Three qubits, and one mode with tilted coupling

With Pauli matrices X, Y, Z and an untruncated oscillator a, in units of a's quantum,
H = 1.5(Z₁ + Z₂ + Z₃) + a†a + (X₁ + X₂ + X₃ + 0.5(Z₁ + Z₂ + Z₃))(a + a†).
Bound the ground energy E from below, by sums of squares and by constraints on the ground state's moments.

Bounds are rounded outwards (lower ones down, upper ones up). Gaps and percentages come from the printed numbers.

H is real and commutes with permutations of the qubits. A Ritz state with up to 40 quanta gives E ≤ −13.59888387, which is S ≈ 9.10 below the uncoupled level at −4.500. Dropping the square A†A with A = X₁ + X₂ + X₃ + 0.5(Z₁ + Z₂ + Z₃) + a leaves −3.75 + 1.5(Z₁ + Z₂ + Z₃) − 2(X₁X₂ + X₁X₃ + X₂X₃) − X₁Z₂ − Z₁X₂ − X₁Z₃ − Z₁X₃ − X₂Z₃ − Z₂X₃ − 0.5(Z₁Z₂ + Z₁Z₃ + Z₂Z₃), so E ≥ −13.7437, a gap of 0.016 S.

Any other squares A†A may be dropped too, if what remains acts on the qubits alone. Letting A combine a, a† and qubit operators of the same symmetry gives −13.6013, closing 98% of that gap. Further terms in A, the best pair first, with the runners-up in brackets:
(X₁X₂a + X₁X₃a + X₂X₃a) and (X₁X₂a† + X₁X₃a† + X₂X₃a†): −13.6003, 99% closed (in their place, the pair with X₁X₂X₃a would reach about −13.6004 and that with (Z₁Z₂a + Z₁Z₃a + Z₂Z₃a) −13.6007).
X₁X₂X₃a and X₁X₂X₃a†: −13.59939, 99.7% closed (in their place, the pair with (X₁a + X₂a + X₃a) would reach about −13.59944 and that with Z₁Z₂Z₃a −13.60020).

Allowing every A that is linear in the oscillator is the same as minimizing ⟨H⟩ over moments of degree 2 with all ⟨A†A⟩ ≥ 0, and gives −13.59888388. An eigenstate also has ⟨[H, O]⟩ = 0.
A ground state has ⟨O†[H, O]⟩ ≥ 0 as well, since O cannot lower its energy. One case limits the fourth moment:
O = a²: ⟨2(X₁a†²a + X₂a†²a + X₃a†²a) + Z₁a†²a + Z₂a†²a + Z₃a†²a + 2a†²a²⟩ ≤ 0.

With O running over the products whose commutator fits the degree, and ⟨Oᵢ†[H, Oⱼ]⟩ a positive matrix, these constraints leave the bound at −13.59888388, a gap of 1.1e-9 S, both at degree 2 (65 moments, 0.1 s) and at degree 4 (158 moments, 5 s). The solver's residuals are bounded with the ground state's ‖aᵏψ‖ ≤ 4.5ᵏ, which follows from taking those powers for O.

With ⟨H⟩ held below the Ritz bound, the squares and commutators of degree 4, with the limits on fourth moments, enclose these moments of the equal mixture of ground states:
moment | optimum with squares of degree 2 (uncertified) | proved
⟨Z₁⟩ | −0.590 | [−0.5903, −0.5902]
⟨X₁a⟩ | −2.674 | [−2.6744, −2.6743]
⟨Z₁a⟩ | −1.942 | [−1.9424, −1.9423]
⟨a²⟩ | 10.937 | [10.9366, 10.9367]
⟨a†a⟩ | 10.931 | [10.9305, 10.9306]